Replacing the long-range repulsion in an acyclic C₁₂H₁₄ non-Kekulé diradical by a short-range lower bound

The molecule is C₁₂H₁₄, with the SMILES [CH2]C([CH2])=CC=CC=CC=CC=C. Its 12 carbons, numbered in that order, have one π orbital each, and the 11 bonds are 1–2–3, 4–5–…–12 and 2–4. The Hamiltonian is H = −t Σ hᵢⱼ + U Σ nᵢ↑nᵢ↓ + Σ Vᵢⱼ(nᵢ − 1)(nⱼ − 1), where hᵢⱼ = Σσ (c†ᵢσ cⱼσ + h.c.) hops along a bond. Here t = 2.4 eV and U = 11.26 eV. The geometry is idealized as flat, with bonds of 1.4 Å and 120° angles; 1–2–4–5, 2–4–5–6, 4–5–6–7, 5–6–7–8, 6–7–8–9, 7–8–9–10, 8–9–10–11 and 9–10–11–12 are trans. The last sum has each pair of atoms once. At r Å apart, Vᵢⱼ is Ohno's form U/√(1 + (Ur/14.4)²) rounded to 0.01 eV, which at the shortest distances gives 7.59 eV at 1.40 Å, 5.25 eV at 2.425 Å and 4.68 eV at 2.80 Å.

E₀ is the lowest energy of this finite Pariser–Parr–Pople model with 12 π electrons. How much of the repulsion can a short-range model keep, while staying below it as an operator?

Bounds are rounded outwards (lower ones down, upper ones up), and the uniform repulsion W is rounded down. Errors come from the printed numbers.

Up to one-body terms the repulsion is ½Σᵢⱼ Vᵢⱼnᵢnⱼ, with Vᵢᵢ = U. Some of its rows are:
atom 1: 11.26, 7.59, 5.25, 5.25, 3.67, 2.87, 2.31, 1.95, 1.67, 1.47, 1.31, 1.18
atom 2: 7.59, 11.26, 7.59, 7.59, 5.25, 3.67, 2.87, 2.31, 1.95, 1.67, 1.47, 1.31
atom 3: 5.25, 7.59, 11.26, 5.25, 4.68, 3.28, 2.77, 2.20, 1.92, 1.63, 1.46, 1.29
atom 4: 5.25, 7.59, 5.25, 11.26, 7.59, 5.25, 3.67, 2.87, 2.31, 1.95, 1.67, 1.47
atom 5: 3.67, 5.25, 4.68, 7.59, 11.26, 7.59, 5.25, 3.67, 2.87, 2.31, 1.95, 1.67
atom 6: 2.87, 3.67, 3.28, 5.25, 7.59, 11.26, 7.59, 5.25, 3.67, 2.87, 2.31, 1.95

Put xᵢ = nᵢ − 1, so that Σxᵢ = 0; all eigenvalues below are on such neutral vectors. If V − W is positive semidefinite on them, dropping ½x·(V − W)x can only lower the energy. This is Onsager's argument, and it leaves the repulsion W and a one-body potential. The simpler model's ground state, tried in the full H, also gives an upper bound. A uniform on-site W can be as large as V's least eigenvalue, 2.122 eV, whose charge pattern is (0.20, −0.67, 0.28, 0.51, −0.38, 0.16, −0.05, −0.04, 0.04, −0.05, 0.02, −0.03). With W = 2.12 eV, the dropped term's mean in H's numerical ground state is spread over V's eigenvectors as follows.

eigenvalue v | ⟨x²⟩ along it | ½(v − 2.12)⟨x²⟩
2.122 | 0.6271 | 0.001
2.428 | 0.6550 | 0.101
2.496 | 0.5870 | 0.110
2.843 | 0.5199 | 0.188
3.556 | 0.4812 | 0.346
4.689 | 0.3587 | 0.461
6.018 | 0.2411 | 0.470
6.732 | 0.2201 | 0.508
9.795 | 0.1408 | 0.540
15.920 | 0.0783 | 0.540
25.858 | 0.0307 | 0.364

A small semidefinite program then chooses, for each of three ranges, a W that is positive semidefinite on neutral vectors and makes that mean nearly least, and V − W ⪰ 0 is checked exactly after rounding. The table has each entry where some W isn't 0.

atom or pair | V | W on-site | W up to one bond | W up to two bonds
1 | 11.26 | 5.87 | 4.74 | 9.00
2 | 11.26 | 0.44 | 5.51 | 7.68
3 | 11.26 | 4.78 | 6.21 | 7.66
4 | 11.26 | 3.20 | 4.10 | 6.05
5 | 11.26 | 1.41 | 2.83 | 4.52
6 | 11.26 | 2.60 | 4.54 | 6.25
7 | 11.26 | 2.29 | 2.89 | 6.63
8 | 11.26 | 2.41 | 3.72 | 5.93
9 | 11.26 | 2.36 | 4.67 | 4.73
10 | 11.26 | 2.76 | 2.49 | 6.38
11 | 11.26 | 1.19 | 4.73 | 7.93
12 | 11.26 | 5.13 | 8.03 | 8.86
1–2 | 7.59 | 0 | 2.03 | 4.86
2–3 | 7.59 | 0 | 2.28 | 4.21
2–4 | 7.59 | 0 | 1.73 | 3.34
4–5 | 7.59 | 0 | 0.63 | 1.74
5–6 | 7.59 | 0 | 1.05 | 2.25
6–7 | 7.59 | 0 | 0.99 | 3.13
7–8 | 7.59 | 0 | 0.48 | 2.93
8–9 | 7.59 | 0 | 1.48 | 1.99
9–10 | 7.59 | 0 | 0.84 | 2.05
10–11 | 7.59 | 0 | 0.38 | 3.62
11–12 | 7.59 | 0 | 3.00 | 4.84
1–3 | 5.25 | 0 | 0 | 2.69
1–4 | 5.25 | 0 | 0 | 2.01
2–5 | 5.25 | 0 | 0 | 0.48
3–4 | 5.25 | 0 | 0 | 1.09
4–6 | 5.25 | 0 | 0 | 0.78
5–7 | 5.25 | 0 | 0 | 0.72
6–8 | 5.25 | 0 | 0 | 1.15
7–9 | 5.25 | 0 | 0 | 0.68
8–10 | 5.25 | 0 | 0 | 0.62
9–11 | 5.25 | 0 | 0 | 0.75
10–12 | 5.25 | 0 | 0 | 2.02

Each interacting model's energy is certified by Barta's inequality in Lieb's cone of spin-reflection-positive states, in about 6.0 s. The best determinant found, with Sᶻ = 1, gives −22.105 eV, which is 1.354 eV above the last row's upper bound. Errors are measured from that bound, as shares of this correlation energy.

W | largest eigenvalue of V − W | dropped term's mean in H's state | Σ⟨nᵢ↑nᵢ↓⟩ in the simpler model | E₀ ≥ | E₀ ≤ | lower bound's error
none (Hartree) | 25.86 | 7.805 | degenerate | −33.385 | – | 733%
uniform on-site | 23.74 | 3.629 | 2.40 | −27.855 | −22.353 | 325%
on-site | 23.14 | 2.668 | 2.26 | −26.687 | −22.625 | 238%
up to one bond | 18.69 | 1.647 | 2.18 | −25.361 | −23.104 | 140%
up to two bonds | 11.65 | 0.592 | 2.04 | −24.096 | −23.405 | 47%
all of V | 0.00 | 0.000 | 1.97 | −23.460 | −23.459 | –

Cutting V off in the fluctuations x, while keeping the one-body potential, isn't safe. Taking U alone or U and the bonds' Vᵢⱼ as W leaves least eigenvalues of −9.14 and −10.22 eV in V − W, and gives energies of about −13.475 and −25.802 eV, the first of which is above E₀.